Building a superpotential for a sum of two powers, one function at a time

In the continuum in three dimensions, H = −∇² + V(r) (ħ = 1, mass ½), with V(r) = r² + r^(3/2). Bound the lowest level E with ℓ = 0 and with ℓ = 1 by factorizing H. Errors are relative to the kinetic energy.

Bounds are rounded outwards (lower ones down, upper ones up). Errors come from the printed numbers, unless stated otherwise.

For ℓ = 0 and any φ(r), let A = d/dr − 1/r + φ. On reduced radial functions H = A†A + L, where L = V + φ′ + 2φ/r − φ², so E ≥ inf L (Barta), as A†A ≥ 0. If the solution of Au = 0 has a finite norm and energy, it gives the upper bound ⟨L⟩. Maximizing inf L is a convex problem. Of 34 candidate terms, each step adds the one that does best and can be rounded and proved in interval arithmetic, with near ties going to the shorter formula. A few of the others, picked by rank, are compared with it, using unrounded and uncertified optima. The tables give each step's bounds, L at a few radii, and the time to round and prove the lower bound. Errors are measured from the middle of the node count's interval.

1. Alone, r/(25 + r²) leaves an error of 3.6%. Using r e^(−0.04r²) instead would make it 1.1 times as large, and using r/√(25 + r²) instead would make it 1.3 times as large. With φ = 34.1r/(25 + r²), L = r^(3/2) + r² + 102.3/(25 + r²) − 1231.01r²/(25 + r²)² ≥ 4.084, tightest at r ≈ 1.3. Here u = r (25 + r²)^(−17.05).
2. Adding r e^(−5r) removes 26% of the error. That gain would be 98% as large with e^(−5r), 83% with √(5 + r) and 23% with r. With φ = 33.5r/(25 + r²) + 0.06r e^(−5r), L = r^(3/2) + r² + 100.5/(25 + r²) − 1189.25r²/(25 + r²)² + 0.18e^(−5r) − 0.3r e^(−5r) − 4.02r²e^(−5r)/(25 + r²) − 0.0036r²e^(−10r) ≥ 4.102, tightest at r ≈ 0.27 and 1.1. Here u = r (25 + r²)^(−16.75) exp(0.0024e^(−5r) + 0.012r e^(−5r)).
3. Adding r removes 60% of the error. That gain would be 98% as large with r/√(25 + r²), under 1% with √(1 + r) and under 1% with a constant. With φ = 18r/(25 + r²) + 0.3r e^(−5r) + 0.618r, L = 1.854 + r^(3/2) + 0.618076r² + 54/(25 + r²) − 22.248r²/(25 + r²) − 360r²/(25 + r²)² + 0.9e^(−5r) − 1.5r e^(−5r) − 0.3708r²e^(−5r) − 10.8r²e^(−5r)/(25 + r²) − 0.09r²e^(−10r) ≥ 4.133, tightest at r ≈ 0.50 and 1.5.
4. Adding r^(3/4) removes 95% of the error. That gain would be 99% as large with r/(1 + r²). With φ = 4.3r/(25 + r²) − 0.134r e^(−5r) + 0.9328r + 0.21528r^(3/4), φ′ = −4.3(5 + r)(r − 5)/(25 + r²)² + 0.134(5r − 1)e^(−5r) + 0.9328 + 0.16146/r^(1/4) and L ≥ 4.15236, tightest at r ≈ 0.24, 0.78 and 1.6.
5. Adding r/√(1 + r²) removes 39% of the error. That gain would be 87% as large with r e^(−0.2r). With φ = 3.7r/(25 + r²) − 0.077r e^(−5r) + 0.9886r + 0.15r^(3/4) + 0.04562r/√(1 + r²), φ′ = −3.7(5 + r)(r − 5)/(25 + r²)² + 0.077(5r − 1)e^(−5r) + 0.9886 + 0.1125/r^(1/4) + 0.04562/(1 + r²)^(3/2) and L ≥ 4.15275, tightest at r ≈ 0.28, 0.83 and 1.6.

A validated node count gives 4.15335201 < E < 4.15335202, with a kinetic energy near 1.95.
step | lower | error | upper | error | L(0.2) | L(0.55) | L(0.95) | L(1.4) | L(2) | time
1 | 4.084 | 3.6% | 4.1563 | 0.15% | 4.136 | 4.172 | 4.122 | 4.091 | 4.501 | 10 ms
2 | 4.102 | 2.6% | 4.1587 | 0.27% | 4.109 | 4.118 | 4.107 | 4.137 | 4.638 | 30 ms
3 | 4.133 | 1.0% | 4.15357 | 0.011% | 4.275 | 4.136 | 4.152 | 4.134 | 4.236 | 40 ms
4 | 4.15236 | 0.051% | 4.1533533 | 0.000066% | 4.15329 | 4.15333 | 4.15269 | 4.15288 | 4.15706 | 80 ms
5 | 4.15275 | 0.031% | 4.15335260 | 0.000030% | 4.15487 | 4.15332 | 4.15285 | 4.15299 | 4.15573 | 0.2 s

Refitting without one term multiplies the final unrounded error by 31 (r/(25 + r²)), 3.0 (r e^(−5r)), 14 (r), 7.0 (r^(3/4)) and 1.7 (r/√(1 + r²)). At step 4 the dual optimum (uncertified), the lowest-energy distribution that these terms can't rule out, puts probabilities 0.068, 0.644 and 0.288 at r ≈ 0.241, 0.786 and 1.62. Its ⟨r⟩ ≈ 0.989 and ⟨V⟩ ≈ 2.21 compare with the true 0.989 and 2.21.

For ℓ = 1, L = V + φ′ + 4φ/r − φ².

1. Alone, r/√(25 + r²) leaves an error of 2.2%. Using r/(25 + r²) instead would make it 1.8 times as large, and using r e^(−0.04r²) instead would make it 2.0 times as large. With φ = 6.68r/√(25 + r²), L = r^(3/2) + r² + 33.4/√(25 + r²) − 44.6224r²/(25 + r²) − 6.68r²/(25 + r²)^(3/2) ≥ 6.675, tightest at r ≈ 0 and 1.7. Here u = r² exp(−6.68√(25 + r²)).
2. Adding r e^(−4r²) removes 52% of the error. That gain would be 94% as large with e^(−2r). With φ = 6.56r/√(25 + r²) + 0.04r e^(−4r²), L = r^(3/2) + r² + 32.8/√(25 + r²) − 43.0336r²/(25 + r²) − 6.56r²/(25 + r²)^(3/2) + 0.2e^(−4r²) − 0.32r²e^(−4r²) − 0.5248r²e^(−4r²)/√(25 + r²) − 0.0016r²e^(−8r²) ≥ 6.712, tightest at r ≈ 1.4. Here u = r² exp(0.005e^(−4r²) − 6.56√(25 + r²)).
3. Adding r e^(−0.04r²) removes 47% of the error. That gain would be 95% as large with r. With φ = 8.4r/√(25 + r²) + 0.07r e^(−4r²) − 0.3707r e^(−0.04r²), φ′ = 210/(25 + r²)^(3/2) + 0.07(1 − 8r²)e^(−4r²) + 0.014828(2r² − 25)e^(−0.04r²) and L ≥ 6.728, tightest at r ≈ 0.69 and 1.7.

A validated node count gives 6.745899 < E < 6.745900, with a kinetic energy near 3.17.
step | lower | error | upper | error | L(0.4) | L(0.88) | L(1.3) | L(1.8) | L(3) | time
1 | 6.675 | 2.2% | 6.74651 | 0.019% | 6.779 | 6.799 | 6.730 | 6.676 | 7.809 | 10 ms
2 | 6.712 | 1.1% | 6.7477 | 0.057% | 6.740 | 6.723 | 6.715 | 6.748 | 8.132 | 30 ms
3 | 6.728 | 0.56% | 6.74606 | 0.0051% | 6.787 | 6.739 | 6.746 | 6.730 | 7.338 | 50 ms

At step 3 the dual optimum (uncertified), the lowest-energy distribution that these terms can't rule out, puts probabilities 0.4039 and 0.5961 at r ≈ 0.686 and 1.73. Its ⟨r⟩ ≈ 1.31 and ⟨V⟩ ≈ 3.56 compare with the true 1.33 and 3.57.

These factorizations alone put the excitation energy between 2.574 and 2.594.